Ising model on the simple cubic lattice, with J₁, J₃, J₄, J₅, J₆ and J₇

The infinite simple cubic lattice consists of the integer points (x, y, z), with metric R² = x² + y² + z². Each site has a spin σ = ±1, and H = Σ J σᵢσⱼ, counting each pair once, with couplings labelled by symmetry class.

class | R² | example | pairs per site
1 | 1 | (0,0,0) to (1,0,0) | 3
3 | 3 | (0,0,0) to (1,1,1) | 4
4 | 4 | (0,0,0) to (2,0,0) | 3
5 | 5 | (0,0,0) to (2,1,0) | 12
6 | 6 | (0,0,0) to (2,1,1) | 12
7 | 8 | (0,0,0) to (2,2,0) | 6

Bound the ground-state energy per site, E₀, for (J₁, J₃, J₄, J₅, J₆, J₇) = (12, 4, 7, −2, 2, −5), (5, −3, 3, 1, 1, −1), (4, −2, 2, −2, 1, 2) and (−6, 2, 1, 6, 6, 4).

With spatial averages C = ⟨σᵢσⱼ⟩, the energy per site is E = 3J₁C₁ + 4J₃C₃ + 3J₄C₄ + 12J₅C₅ + 12J₆C₆ + 6J₇C₇. An inequality that holds in every state of a small cluster can be averaged over all the cluster's symmetry images. That makes it a linear constraint on these moments in any configuration, periodic or not. Below, a, b, c, … are the values on a cluster's sites, in order, and brackets give the classes of their pairs. Each step adds a constraint that the last optimum violates, and minimizes E again. The steps were picked from a wider search, with the final certificate known.

For (12, 4, 7, −2, 2, −5), E = 36C₁ + 16C₃ + 21C₄ − 24C₅ + 24C₆ − 30C₇. Term by term, E ≥ −151 at the moments (C₁, C₃, C₄, C₅, C₆, C₇) = (−1, −1, −1, 1, −1, 1).
On the triangle a (0,0,0), b (1,0,0), c (2,2,0) [ab in class 1; bc in 5; ac in 7], ⟨(a+b−c)²⟩ = 3 + 2C₁ − 2C₅ − 2C₇ ≥ 1, as the sum is odd, so L₁ = 1 + C₁ − C₅ − C₇ ≥ 0. It was −2 at the last optimum; now linear programming gives E ≥ −103 at (−1, −1, −1, −1, −1, 1).
On the triangle a (0,0,0), b (2,0,0), c (1,2,1) [ab in 4; ac, bc in 6], (a+b+c)² ≥ 1 gives L₂ = 1 + C₄ + 2C₆ ≥ 0. It was −2; now E ≥ −79 at (−1, −1, −1, −1, 0, 1).
On (0,0,0), (2,0,0), (1,1,1) [ac, bc in 3; ab in 4], (a+b+c)² ≥ 1 gives L₃ = 1 + 2C₃ + C₄ ≥ 0. It was −2; now E ≥ −63 at (−1, 0, −1, −1, 0, 1).
On (0,0,0), (1,0,0), (2,0,0) [ab, bc in 1; ac in 4], (a+b+c)² ≥ 1 gives L₄ = 1 + 2C₁ + C₄ ≥ 0. It was −2; now E ≥ −61 at (−1, −1, 1, −1, −1, 1).
On (1,2,0), (0,0,1), (2,1,2) [all pairs in class 6], (a+b+c)² ≥ 1 gives L₅ = 1 + 3C₆ ≥ 0. It was −2; now E ≥ −163/3 at (−1/3, −1/3, −1/3, −1/3, −1/3, 1).
On a (0,−1,0), b (0,0,0), c (2,0,0), d (0,1,0), e (2,0,1) [ab, bd, ce in 1; ad, bc in 4; ac, be, cd in 5; ae, de in 6], ⟨(a+b+c+d+e)²⟩ = 5 + 6C₁ + 4C₄ + 6C₅ + 4C₆ ≥ 1, so L₆ = 2 + 3C₁ + 2C₄ + 3C₅ + 2C₆ ≥ 0. It was −4/3; now E ≥ −155/3 at (−1/3, −1/3, −1/3, 1/9, −1/3, 5/9).
On a (2,0,−1), b (0,−1,0), c (0,0,0), d (2,0,0), e (0,1,0), f (2,0,1) [ad, bc, ce, df in 1; af, be, cd in 4; ac, bd, cf, de in 5; ab, ae, bf, ef in 6], ⟨(a+b+c+d+e+2f)²⟩ = 9 + 10C₁ + 8C₄ + 10C₅ + 12C₆ ≥ 1, so L₇ = 4 + 5C₁ + 4C₄ + 5C₅ + 6C₆ ≥ 0. It was −4/9; now E ≥ −767/15 at (−1/3, −1/3, −1/3, 1/5, −1/3, 7/15).
On a (2,1,−1), b (0,0,0), c (1,0,0), d (0,2,0), e (2,1,1), add these lines, whose means follow the arrows:
  bc → C₁
  ac + ce → 2C₃
  ae + bd → 2C₄
  cd → C₅
  ab + ad + be + de → 4C₆
Over 2⁵ states the least sum is −2, so L₈ = 2 + C₁ + 2C₃ + 2C₄ + C₅ + 4C₆ ≥ 0. It was −4/5; now E ≥ −51 at (0, 0, −1, 0, 0, 1).
The certificate is E + 51 = 30L₁ + (35/4)L₂ + (29/4)L₃ + (7/4)L₆ + (3/4)L₈, in which no term is negative. From above, a search of periodic cells suggests σ = −1 only where x + y − z ≡ 0, 1 mod 4 (4-site cell). Per cell 6 of 12, 8 of 16, 12 of 12, 24 of 48, 24 of 48 and 0 of 24 pairs are antiparallel, which matches the optimum, so E₀ = −51.
Relative to the ordering energy (a uniformly random configuration’s energy minus this one’s), 51, the gap went 196%, 102%, 55%, 24%, 20%, 6.5%, 1.3%, 0.26%, 0, and dropping one constraint reopens it to 82% (L₁), 7.8% (L₃) or 0.26% (L₈). Dropping just L₂ or L₆ costs nothing. For general couplings the multipliers are −6J₇ on L₁, (30J₄ − 15J₁ − 20J₃ − 12J₅ − 12J₆ − 24J₇)/8 on L₂, (4J₃ + 18J₄ + 12J₅ − 9J₁ − 36J₆ − 24J₇)/8 on L₃, (3J₁ − 12J₅ + 12J₇)/2 on L₄, (6J₄ + 36J₅ − 3J₁ − 4J₃ − 12J₆ − 24J₇)/8 on L₆ and (9J₁ + 12J₃ − 18J₄ − 12J₅ + 36J₆ + 24J₇)/8 on L₈. Varying J₆ alone, the proof holds for 11/6 ≤ J₆ ≤ 19/6.

For (5, −3, 3, 1, 1, −1), E = 15C₁ − 12C₃ + 9C₄ + 12C₅ + 12C₆ − 6C₇. With L₁ to L₈, E ≥ −28 at (−5/9, 1, 1, −5/9, −1/3, 1).
On (0,0,0), (2,1,0), (0,0,1) [ac in 1; ab in 5; bc in 6], (a+b+c)² ≥ 1 gives L₉ = 1 + C₁ + C₅ + C₆ ≥ 0. It was −4/9, but (−1/3, 1, 1/3, −1/3, −1/3, 1) still reaches −28.
On the sites of L₃, (a+b−c)² ≥ 1 gives L₁₀ = 1 − 2C₃ + C₄ ≥ 0. It was −2/3; now E ≥ −24 at (−1, 1, 1, −1, 1, 1).
On a (0,−1,0), b (0,0,0), c (1,0,0), d (2,0,0), e (1,1,1) [ab, bc, cd in 1; ac, ce in a further class 2, with R² = 2; be, de in 3; bd in 4; ad in 5; ae in 6], ⟨(a+b+c+d−e)²⟩ = 5 + 6C₁ − 4C₃ + 2C₄ + 2C₅ − 2C₆ ≥ 1, so L₁₁ = 2 + 3C₁ − 2C₃ + C₄ + C₅ − C₆ ≥ 0. It was −4, but (−1/3, 2/3, 1/3, −1/3, −1/3, 1) still reaches −24.
On a (0,0,0), b (1,0,0), c (2,0,0), d (0,1,0), e (2,1,0), f (0,0,1), g (2,0,1), k (0,1,1), l (2,1,1) [ab, ad, af, bc, ce, cg, dk, el, fk, gl in 1; ak, bd, be, bf, bg, cl, df, eg in 2; bk, bl in 3; ac, de, fg, kl in 4; ae, ag, cd, cf, dl, ek, fl, gk in 5; al, ck, dg, ef in 6], ⟨(a−b+c+d+e+f+g+k+l)²⟩ = 9 + 12C₁ − 4C₃ + 8C₄ + 16C₅ + 8C₆ ≥ 1, so L₁₂ = 2 + 3C₁ − C₃ + 2C₄ + 4C₅ + 2C₆ ≥ 0. It was −1; now E ≥ −22 at (−1/3, 1, 1, −1/3, −1/3, 1).
The certificate is E + 22 = (24/7)L₁ + (10/7)L₅ + (9/7)L₁₀ + (27/7)L₁₂ + (39/7)(1 − C₃) + (18/7)(1 − C₇). Take σ = −1 only where y + z ≡ 0 mod 2 (2-site cell). Per cell 4 of 6, 0 of 8, 0 of 6, 16 of 24, 16 of 24 and 0 of 12 pairs are antiparallel, which matches the optimum, so E₀ = −22.
Relative to the ordering energy, 22, the gap went 27%, 27%, 9.1%, 9.1%, 0, and dropping one constraint reopens it to 3.0% (L₅), 7.8% (L₁₀) or 9.1% (L₁₂). Dropping just L₁ costs nothing. As C₄ = 1 + L₁₀ − 2(1 − C₃), and C₄ ≤ 1 always, any configuration within ε of E₀ has 1 − (14/39)ε ≤ C₄ ≤ 1.

For (4, −2, 2, −2, 1, 2), E = 12C₁ − 8C₃ + 6C₄ − 24C₅ + 12C₆ + 12C₇. With L₁ to L₁₂, E ≥ −470/9 at (−7/9, 7/9, 5/9, 1, −1/3, −1).
On (2,0,0), (0,2,0), (0,0,1) [ac, bc in 5; ab in 7], (a+b−c)² ≥ 1 gives L₁₃ = 1 − 2C₅ + C₇ ≥ 0. It was −2; now E ≥ −134/5 at (−3/5, 3/5, 1/5, 7/15, −1/3, −1/15).
On (0,0,0), (1,2,0), (2,0,1) [ab, ac in 5; bc in 6], (b+c−a)² ≥ 1 gives L₁₄ = 1 − 2C₅ + C₆ ≥ 0. It was −4/15; now E ≥ −238/9 at (−5/9, 5/9, 1/9, 1/3, −1/3, −1/3).
On (0,0,0), (2,2,0), (1,1,1) [ac, bc in 3; ab in 7], (a+b−c)² ≥ 1 gives L₁₅ = 1 − 2C₃ + C₇ ≥ 0. It was −4/9; now E ≥ −74/3 at (−1, 1/3, 1, 1/3, −1/3, −1/3).
On a (−1,0,0), b (0,0,0), c (1,0,0), d (0,2,0), e (0,0,2), add:
  ab + bc → 2C₁
  ac − (bd + be) → −C₄
  −(ad + ae + cd + ce) → −4C₅
  de → C₇
Over 2⁵ states the least sum is −2, so L₁₆ = 2 + 2C₁ − C₄ − 4C₅ + C₇ ≥ 0. It was −8/3, but (−1/3, 1/3, −1/3, 1/3, −1/3, −1/3) still reaches −74/3.
On a (0,0,0), b (2,0,0), c (0,2,0), d (2,2,0), e (1,1,2) [ab, ac, bd, cd in 4; ae, be, ce, de in 6; ad, bc in 7], ⟨(a+b+c+d+e)²⟩ = 5 + 8C₄ + 8C₆ + 4C₇ ≥ 1, so L₁₇ = 1 + 2C₄ + 2C₆ + C₇ ≥ 0. It was −2/3; now E ≥ −194/9 at (−4/9, 4/9, −1/9, 5/18, −1/3, −1/9).
On a (1,1,−1), b (0,0,0), c (2,0,0), d (0,2,0), e (2,2,0), f (0,0,1), g (2,0,1), k (0,2,1), l (2,2,1), m (1,1,2), add:
  −(ab + ac + ad + ae + fm + gm + km + lm) → −8C₃
  −2(bg + bk + cf + cl + df + dl + eg + ek) → −16C₅
  af + ag + ak + al + bm + cm + dm + em → 8C₆
  2(be + cd + fl + gk) → 8C₇
Over 2¹⁰ states the least sum is −8, so L₁₈ = 1 − C₃ − 2C₅ + C₆ + C₇ ≥ 0. It was −4/9; now E ≥ −18 at (−4/7, 0, 1/7, 0, −2/7, −5/7).
The certificate is E + 18 = 4L₄ + 2L₁₆ + 2L₁₇ + 8L₁₈. Take σ = −1 only where x + 2y − z ≡ 0, 1 mod 4 (4-site cell). Per cell 8 of 12, 8 of 16, 8 of 12, 16 of 48, 24 of 48 and 16 of 24 pairs are antiparallel, and the moments are (−1/3, 0, −1/3, 1/3, 0, −1/3), so E₀ = −18.
Relative to the ordering energy, 18, the gap went 190%, 49%, 47%, 37%, 37%, 20%, 0, and dropping one constraint reopens it to 11% (L₄), 7.4% (L₁₆), 5.6% (L₁₇) or 20% (L₁₈). The simpler choice of σ = −1 only where x + y − z ≡ 0 mod 3 (3-site cell) has moments (−1/3, 0, −1/3, 1/3, 0, 1/3), so the certificate's nonzero terms are L₁₆ = 2/3, L₁₇ = 2/3 and L₁₈ = 2/3, and it lies 2·(2/3) + 2·(2/3) + 8·(2/3) = 8 above the lower bound.

For (−6, 2, 1, 6, 6, 4), E = −18C₁ + 8C₃ + 3C₄ + 72C₅ + 72C₆ + 24C₇. With L₁ to L₁₈, E ≥ −143 at (1, −1, 1, −1, −1/3, −1).
On the centred tetrahedron a (0,0,0), b (2,2,0), c (1,1,1), d (2,0,2), e (0,2,2) [ac, bc, cd, ce in 3; ab, ad, ae, bd, be, de in 7], ⟨(a+b+c+d+e)²⟩ = 5 + 8C₃ + 12C₇ ≥ 1, so L₁₉ = 1 + 2C₃ + 3C₇ ≥ 0. It was −4; now E ≥ −495/4 at (1, 1/4, 1/12, −1, −1/3, −1/2).
On a (−1,−1,0), b (0,0,0), c (1,0,0), d (0,1,0), e (0,0,2), add:
  −(bc + bd) → −2C₁
  −be → −C₄
  ac + ad + ce + de → 4C₅
  ae → C₆
  cd − ab → 0, in class 2
Over 2⁵ states the least sum is −2, so L₂₀ = 2 − 2C₁ − C₄ + 4C₅ + C₆ ≥ 0. It was −53/12; now E ≥ −1221/20 at (1/15, 1/4, 1/12, −29/80, −1/3, −1/2).
On a (1,0,0), b (0,1,0), c (2,1,0), d (1,2,0), e (0,0,1), f (2,0,1), g (1,1,1), k (0,2,1), l (2,2,1), m (1,0,2), o (0,1,2), p (2,1,2), r (1,2,2) [ab, ac, ae, af, ag, bd, be, bg, bk, cd, cf, cg, cl, dg, dk, dl, eg, em, eo, fg, fm, fp, gk, gl, gm, go, gp, gr, ko, kr, lp, lr, mo, mp, or, pr in 2; ad, am, bc, bo, cp, dr, ef, ek, fl, kl, mr, op in 4; ak, al, ao, ap, bf, bl, bm, br, ce, ck, cm, cr, de, df, do, dp, ep, er, fo, fr, km, kp, lm, lo in 6; ar, bp, co, dm, el, fk in 7], ⟨(a+b+c+d+e+f−2g+k+l+m+o+p+r)²⟩ = 16 + 24C₄ + 48C₆ + 12C₇, so L₂₁ = 4 + 6C₄ + 12C₆ + 3C₇ ≥ 0. It was −1; now E ≥ −1187/20 at (−1/30, 1/4, 1/4, −89/240, −1/3, −1/2).
On a (0,0,0), b (1,0,0), c (2,0,0), d (0,1,0), e (2,1,0), f (0,2,0), g (2,2,0), k (0,0,1), l (2,2,1), m (0,0,2), o (2,0,2), p (0,1,2), r (2,1,2), s (0,2,2), t (1,2,2), u (2,2,2), add:
  bc + gl + km + st − (ab + ak + ce + eg + lu + mp + ps + tu) − 2(ad + ru) → −8C₁
  −2(ac + af + am + co + de + dp + er + fg + fs + gu + mo + ou + pr + su) → −28C₄
  4(cr + dg + ds + mr) + 3(bf + bo + fk + fl + ft + ko + lo + ot) + 2(cd + dm + gr + rs) + ae + ap + bg + bm + ck + cl + ef + eo + eu + fp + gt + ks + ls + mt + op + pu → 64C₅
  4(bl + kt) + 2(bp + br + dl + dt + ek + et + kr + lp) → 24C₆
  4(cf + cm + dr + fm + go + gs + os) → 28C₇
  2(bd + dk + lr + rt) − 2(be + el + kp + pt) → 0, in class 2
  4(do + fr) + bs + ct + gk + lm − (al + at + bu + cp + em + es + gp + ku) − 2(ar + du) → 0, in a further class 8, with R² = 9
Over 2¹⁶ states the least sum is −32, so L₂₂ = 8 − 2C₁ − 7C₄ + 16C₅ + 6C₆ + 7C₇ ≥ 0. It was −307/60; now E ≥ −15388/285 at (659/5130, −433/1710, −619/2565, −155/342, −88/513, −422/2565).
On a cluster of 19 sites, optimized weights (not listed), checked on all 2¹⁹ states, give L₂₃ = 4 + C₁ + 2C₃ + 6C₄ + 2C₅ + 12C₆ + 3C₇ ≥ 0. It was −6589/5130; now E ≥ −3624/73 at (71/146, −15/146, 29/219, −41/292, −1/3, −58/219).
The certificate is E + 3624/73 = (108/73)L₅ + (4/73)L₁₉ + (678/73)L₂₀ + (5/73)L₂₁ + (123/73)L₂₂ + (288/73)L₂₃. Take σ = −1 only where 3y − z ≡ 0, 1, 3, 4, 7 mod 10 (10-site cell). Per cell 8 of 30, 24 of 40, 12 of 30, 68 of 120, 80 of 120 and 36 of 60 pairs are antiparallel, and the moments are (7/15, −1/5, 1/5, −2/15, −1/3, −1/5), so −3624/73 ≤ E₀ ≤ −239/5. The gap, (5/73)·(3/5) + (123/73)·(2/15) + (288/73)·(2/5) = 673/365, comes from L₂₁ = 3/5, L₂₂ = 2/15 and L₂₃ = 2/5. The search did not close it.
Relative to the ordering energy, 239/5, the gap went 199%, 159%, 28%, 24%, 13%, 3.9%, and dropping one constraint widens it to 9.5% (L₅), 4.1% (L₁₉), 69% (L₂₀), 4.0% (L₂₁), 23% (L₂₂) or 13% (L₂₃). The simpler choice of σ = −1 only where z ≡ 0, 1 mod 4 (4-site cell) has moments (2/3, 0, 1/3, 0, −1/3, −1/3), so the certificate's nonzero terms are L₂₁ = 1 and L₂₃ = 5/3, and it lies (5/73)·1 + (288/73)·(5/3) = 485/73 above the lower bound.

The searches whose results were kept took 2 s.